Onsager's lower bound for Pa³⁷⁺

Pa³⁷⁺ (xenon-like protactinium) has 54 electrons and a fixed nucleus, with H = Σᵢ(−½∇ᵢ² − 91/rᵢ) + W (continuum, nonrelativistic, atomic units), where W sums 1/rᵢⱼ over 1431 pairs. Bound its lowest energy E by replacing W with a one-electron potential.

Bounds are rounded outwards (lower ones down, upper ones up). Gaps and percentages come from the printed numbers.

The Hartree–Fock determinant [Kr] 4d¹⁰ 4f⁸ ⁷F gives E ≤ −24272. Its repulsion, 6285, is a spherical Hartree energy of 6657 less X = 372 for exchange and self-interaction. Dropping W leaves hydrogenic shells with 2, 8, 18 and 26 electrons, so E ≥ −91²(2/2 + 8/8 + 18/18 + 26/32) ≥ −31572.

Smear each electron into a unit cloud ∝ exp(−|x − xᵢ|²/s²). By Newton's theorem two clouds repel by at most 1/rᵢⱼ, and the 54 clouds minus any screening charge σ have positive Coulomb energy, a square that we drop. If σ is a sum of Gaussians with charges q and radii a,

W ≥ Σᵢu(rᵢ) − D,  u(r) = Σq erf(r/√(a² + s²))/r − 1/(√(2π)s),  D = ΣΣqq′/√(π(a² + a′²)).

The electrons are now independent, so E is at least the sum of the 54 lowest levels of −½∇² − 91/r + u, less D. One Gaussian, with q = 46.9, a = 0.15 and s = 0.043, makes u = 46.9 erf(r/√0.024349)/r − 1/(0.043√(2π)) and D = 46.9²/(0.15√(2π)) ≤ 5850.12. Sturm counts bound the levels from below, per electron: 1s² −3812.31, 2s² −727.04, 2p⁶ −721.11, 3s² −217.92, 3p⁶ −209.71, 3d¹⁰ −191.23, 4s² −102.31, 4p⁶ −98.03, 4d¹⁰ −88.94, 4f⁸ −74.04, so E ≥ −19286.28 − 5850.12 ≥ −25137.

Mean radii run from 0.017 to 0.36, so let each electron take, at each r, the allowed s that makes u largest. Each row refits the parameters (the first four rows start from the later ones), and its gap is measured from −24272.

Gaussians in σ | total charge | allowed widths | E ≥ | gap | gap/X | seconds
1 | 46.9 | 0.043 | −25137 | 865 | 2.33 | 0.9
3 | 54.1 | 0.037 | −24900 | 628 | 1.69 | 1
4 | 53.7 | 0.023, 0.066 | −24717 | 445 | 1.20 | 1
4 | 54.4 | 0.018, 0.04, 0.09 | −24670 | 398 | 1.07 | 1
1 | 45.8 | all | −24977 | 705 | 1.90 | 0.5
2 | 52.4 | all | −24654 | 382 | 1.03 | 0.9
3 | 53.5 | all | −24627 | 355 | 0.954 | 2
4 | 54 | all | −24625 | 353 | 0.949 | 3

Of the first row's gap, more Gaussians alone remove 27%, free widths alone 18%, and both 59%.

With the single width 0.037, (q, a) = (5.1, 0.046), (15.8, 0.1), (33.2, 0.28) gives D ≤ 6282.11 and, per electron, the lower bounds 1s² −3759.05, 2s² −701.51, 2p⁶ −688.97, 3s² −215.39, 3p⁶ −206.48, 3d¹⁰ −186.54, 4s² −91.94, 4p⁶ −87.58, 4d¹⁰ −78.68, 4f⁸ −66.44, so E ≥ −18617.68 − 6282.11 ≥ −24900.

The last row's (q, a) = (1.7, 0.016), (5.4, 0.044), (15.9, 0.11), (31, 0.29) gives D ≤ 6530.64 (the unrounded sum of self-energies near 72.1, 264, 917, 1322 and cross terms near 221, 274, 205, 818, 644, 1793). At a few radii, with one term for each Gaussian and the smeared electron's self-energy last, adding the terms as rounded:

r | best s | u(r) | screened charge 91 − ru
0.01 | 0.011 | 91 + 132 + 162 + 120 − 36 = 469 | 86.3
0.02 | 0.014 | 69 + 124 + 160 + 120 − 28 = 445 | 82.1
0.05 | 0.023 | 33.6 + 91.3 + 149.7 + 119.1 − 17.3 = 376.4 | 72.2
0.1 | 0.036 | 17.0 + 53.3 + 123.7 + 115.2 − 11.1 = 298.1 | 61.2
0.2 | 0.063 | 8.5 + 27.0 + 77.5 + 102.2 − 6.3 = 208.9 | 49.2
0.5 | 0.16 | 3.40 + 10.80 + 31.79 + 59.97 − 2.49 = 103.47 | 39.3
1 | 0.40 | 1.70 + 5.40 + 15.89 + 30.87 − 1.00 = 52.86 | 38.1

Its lowest levels, beside those of the bare nucleus:

subshell | electrons | −91²/2n² | level ≥ | running sum
1s | 2 | −4141 | −3687.61 | −7375.22
2s | 2 | −1035 | −684.82 | −8744.86
2p | 6 | −1035 | −665.73 | −12739.24
3s | 2 | −460 | −210.60 | −13160.44
3p | 6 | −460 | −201.04 | −14366.68
3d | 10 | −460 | −182.80 | −16194.68
4s | 2 | −259 | −86.48 | −16367.64
4p | 6 | −259 | −82.00 | −16859.64
4d | 10 | −259 | −73.60 | −17595.64
4f | 8 | −259 | −62.31 | −18094.12

So E ≥ −18094.12 − 6530.64 ≥ −24625, and the gap of 353 is 1.5% of the upper bound's size and 5.6% of the repulsion. Deleting each Gaussian in turn, without refitting, costs 66, 305, 1104 and 1412.

Evaluating each step in the determinant splits the gap (uncertified):

source | first row | last row
smearing | 374 | 154
square: clouds about their spherical mean | 258 | 195
square: that mean minus σ | 203 | 1
the rest: orbital relaxation, mesh and rounding | 30 | 3

The hole energy, u minus the potential of σ, stands in for exchange. Per electron:

orbital | ⟨r⟩ | s there | exchange | hole energy | ratio
1s | 0.017 | 0.013 | −32.0 | −49.0 | 1.5
2s | 0.070 | 0.028 | −13.4 | −23.2 | 1.7
2p | 0.059 | 0.025 | −13.3 | −25.8 | 1.9
3s | 0.17 | 0.055 | −6.77 | −12.3 | 1.8
3p | 0.16 | 0.052 | −6.64 | −13.0 | 2.0
3d | 0.14 | 0.047 | −6.51 | −13.8 | 2.1
4s | 0.36 | 0.11 | −3.57 | −6.61 | 1.9
4p | 0.35 | 0.10 | −3.41 | −6.73 | 2.0
4d | 0.35 | 0.10 | −3.11 | −6.79 | 2.2
4f | 0.32 | 0.096 | −3.06 | −6.81 | 2.2

Summed over the determinant's electrons, hole energies overshoot exchange by 34, 95, 122 and 93 in shells n = 1, 2, 3 and 4. The gap is 5.8 times the 4f orbital's binding energy, 60.5, far too coarse for ionization energies.